An infinite buckled honeycomb sheet of CaSe, with a cell of 8.4 bohr and model ions

The sheet has two axes of 8.4 bohr at 120°, and each cell holds Ca at (1/3, 2/3, 0.8) and Se at (2/3, 1/3, −0.8), given as two fractions of those axes and a height z in bohr. The atoms are clamped model ions, with Z = 2, r_c = 1.75 for Ca, and Z = 6, r_c = 0.85 for Se. They repel as point charges, and attract an electron by −Z[erf(2r/r_c + 2) + erf(2r/r_c − 2)]/2r. Electrons, N = 8 per cell, move in all of three-dimensional space with kinetic energy p²/2 and repulsion 1/r (atomic units). Bound the ground-state energy per cell, e, in the limit of large periodic supercells. Then do the same for a second geometry (checkerboard sheet), with N = 8. That sheet has two perpendicular axes of 7.4 bohr, and each cell holds Ca at (0, 0, 0) and Se at (1/2, 1/2, 0), given as two fractions of those axes and a height z in bohr.

Bounds are rounded outwards (lower ones down, upper ones up). Gaps, percentages and bounds on energy differences come from the printed numbers.

From below. Replace the repulsion by erf(r/s)/r with s = 1.6, which is smaller and has a positive Fourier transform. Its energy then lies above its tangent at any reference charge (Onsager). Neutralize each ion by Gaussian clouds ∝ exp(−r²/w²), with the charges Ca 2 (w = 3.5); Se 6 (w = 1.6). The electrons become independent, and a cloud of charge q adds q erf(r/√(w² + s²))/r to its ion's potential, which makes it short-ranged:

r | 0.5 | 1 | 2 | 3 | 4
Ca | 0.50 | 0.35 | −0.12 | −0.17 | −0.071
Se | 1.5 | −1.3 | −0.63 | −0.12 | −0.019

The constants per cell are −N/(s√π) = −2.821 for the electrons' self-energy, −7.763 for the clouds', and 0.621 from the leftover repulsions Σqq′ erfc(d/√(w² + w′² + s²))/d between sites at distance d. They come from these pairs, at unrounded d:

pair | d | number per cell | energy
Ca–Se | 5.107 | 3 | 0.586
Ca–Ca | 8.400 | 3 | 0.032
Ca–Se | 9.831 | 3 | 0.003
others | – | – | 0.0004

Neumann walls can only lower the levels, so cut space at a centred slab of thickness 12. Outside it the potential exceeds −0.024, so nothing there lies below the Fermi level, −0.145. Each screened ion's potential is negative from the walls on, so adding its mirror images lowers the potential inside and makes it periodic. Those bands are certified with 2007 cosine and plane waves, where a Schur complement for the others costs 0.0048, and on 100 k-points, where concavity in k costs 0.0099. With both allowances they sum to at least −2.177, and the occupied ones, with all but the farthest waves' part of that complement, are:

band | near k = 0 | sampled range | electrons | energy
1 | −0.584 | −0.584 to −0.579 | 2 | −1.162
2 | −0.164 | −0.202 to −0.163 | 2 | −0.376
3 | −0.149 | −0.182 to −0.149 | 2 | −0.328
4 | −0.149 | −0.155 to −0.145 | 2 | −0.300
The energies total −2.166. Concavity, the farthest waves and rounding take off another 0.011.

From above. Take Bloch orbitals that vanish on the walls (1856 waves, periodic parts frozen around each of 25 k-points). Confining the electric field to the slab can only raise its energy (Thomson), which bounds the electrostatics by an Ewald sum over mirror images, whose cores only repel. The freezing damps exchange at separation r by no more than a factor 1 − (r/20)², and what lies beyond is negative and dropped.

trial state | kinetic | ions and Hartree ≤ | exchange ≤ | e ≤ | time
unpolarized | 3.428 | −11.121 | −2.213 | −9.90 | 7 s

The lower bound depends on the clouds as follows, each with its own s. The sums list the three constants in the order above, and gaps are relative to the trial state's exchange energy.

clouds | s | constants + bands | e ≥ | gap to −9.90, over 2.213 | time
points (w = 0) | 2.4 | −1.881 − 9.403 + 0.018 − 2.118 | −13.39 | 158% | 11 s
Ca 2 (w = 3.5); Se 6 (w = 1.6) | 1.6 | −2.821 − 7.763 + 0.621 − 2.177 | −12.14 | 101% | 12 s

At fixed clouds, s trades two losses, measured here in the best trial state: the dropped repulsion erfc(r/s)/r, mirror images included, and the energy of the density's fluctuations about its mean.

s | dropped repulsion | fluctuations | constants + bands | e ≥
0.72 | 0.191 | 4.22 | −6.269 − 9.005 + 0.485 − 0.476 | −15.27
1.1 | 0.446 | 2.22 | −4.103 − 8.518 + 0.531 − 0.828 | −12.92
1.6 | 0.921 | 1.17 | −2.821 − 7.763 + 0.621 − 2.177 | −12.14
2 | 1.38 | 0.771 | −2.257 − 7.148 + 0.719 − 3.698 | −12.39
2.4 | 1.88 | 0.539 | −1.881 − 6.568 + 0.841 − 5.297 | −12.91

The walls can also be moved in. The spreads are the electrons' uncertified rms z.

slab | potential outside ≥ | e ≥ (Neumann) | spread | e ≤ (Dirichlet) | spread
8 | −0.17 | −12.26 | some at the floor | −9.75 | 1.43
10 | −0.064 | −12.16 | 1.60 | −9.87 | 1.55
12 | −0.024 | −12.14 | 1.57 | −9.90 | 1.61

So −12.14 ≤ e ≤ −9.90, a gap of 0.280 per electron. Per cell it is 101% of the trial exchange energy and 23% of the upper bound's size. Narrowing the slab to 8 costs 0.12 below and 0.15 above, and there the proved floor outside, which is not sharp, limits the Fermi level. At s = 1.6 the two losses make up 41.1% and 52.2% of the gap, and the band sum's allowances 0.7%, which leaves 6.0% for the rest.

The second sheet. With s = 1.6 and the clouds Ca 2 (w = 3.3); Se 6 (w = 1.6), the pair terms include 0.591 from 4 Ca–Se at 5.233, 0.037 from 2 Ca–Ca at 7.400, 0.002 from 2 Se–Se at 7.400 and 0.002 from 2 Ca–Ca at 10.47. In a slab of 10, the floor outside is −0.026 and the bands fill to −0.130:

band | parity | near k = 0 | sampled range | electrons | energy
1 | even in z | −0.588 | −0.588 to −0.572 | 2 | −1.160
2 | even in z | −0.148 | −0.221 to −0.148 | 2 | −0.398
3 | even in z | −0.146 | −0.207 to −0.138 | 2 | −0.326
4 | odd in z | −0.168 | −0.168 to −0.130 | 2 | −0.296
The energies total −2.180. Concavity, the farthest waves and rounding take off another 0.016.

trial state | kinetic | ions and Hartree ≤ | exchange ≤ | e ≤ | time
unpolarized | 3.551 | −11.184 | −2.275 | −9.90 | 8 s

clouds | s | constants + bands | e ≥ | gap to −9.90, over 2.275 | time
points (w = 0) | 2.3 | −1.962 − 9.812 + 0.012 − 1.640 | −13.41 | 154% | 2 s
Ca 2 (w = 3.3); Se 6 (w = 1.6) | 1.6 | −2.821 − 7.786 + 0.632 − 2.196 | −12.18 | 100% | 2 s

s | dropped repulsion | fluctuations | constants + bands | e ≥
0.72 | 0.200 | 4.17 | −6.269 − 9.032 + 0.468 − 0.468 | −15.31
1.1 | 0.469 | 2.18 | −4.103 − 8.543 + 0.522 − 0.834 | −12.96
1.6 | 0.974 | 1.13 | −2.821 − 7.786 + 0.632 − 2.196 | −12.18
2 | 1.47 | 0.741 | −2.257 − 7.170 + 0.753 − 3.747 | −12.43
2.4 | 2.02 | 0.515 | −1.881 − 6.588 + 0.908 − 5.392 | −12.96

slab | potential outside ≥ | e ≥ (Neumann) | spread | e ≤ (Dirichlet) | spread
6 | −0.30 | −13.00 | some at the floor | −9.44 | 1.13
8 | −0.085 | −12.23 | 1.43 | −9.82 | 1.31
10 | −0.026 | −12.18 | 1.42 | −9.90 | 1.40

So −12.18 ≤ e ≤ −9.90, a gap of 0.285 per electron. Per formula unit, the second energy minus the first lies between −2.28 and 2.24, and the upper bounds agree to these digits.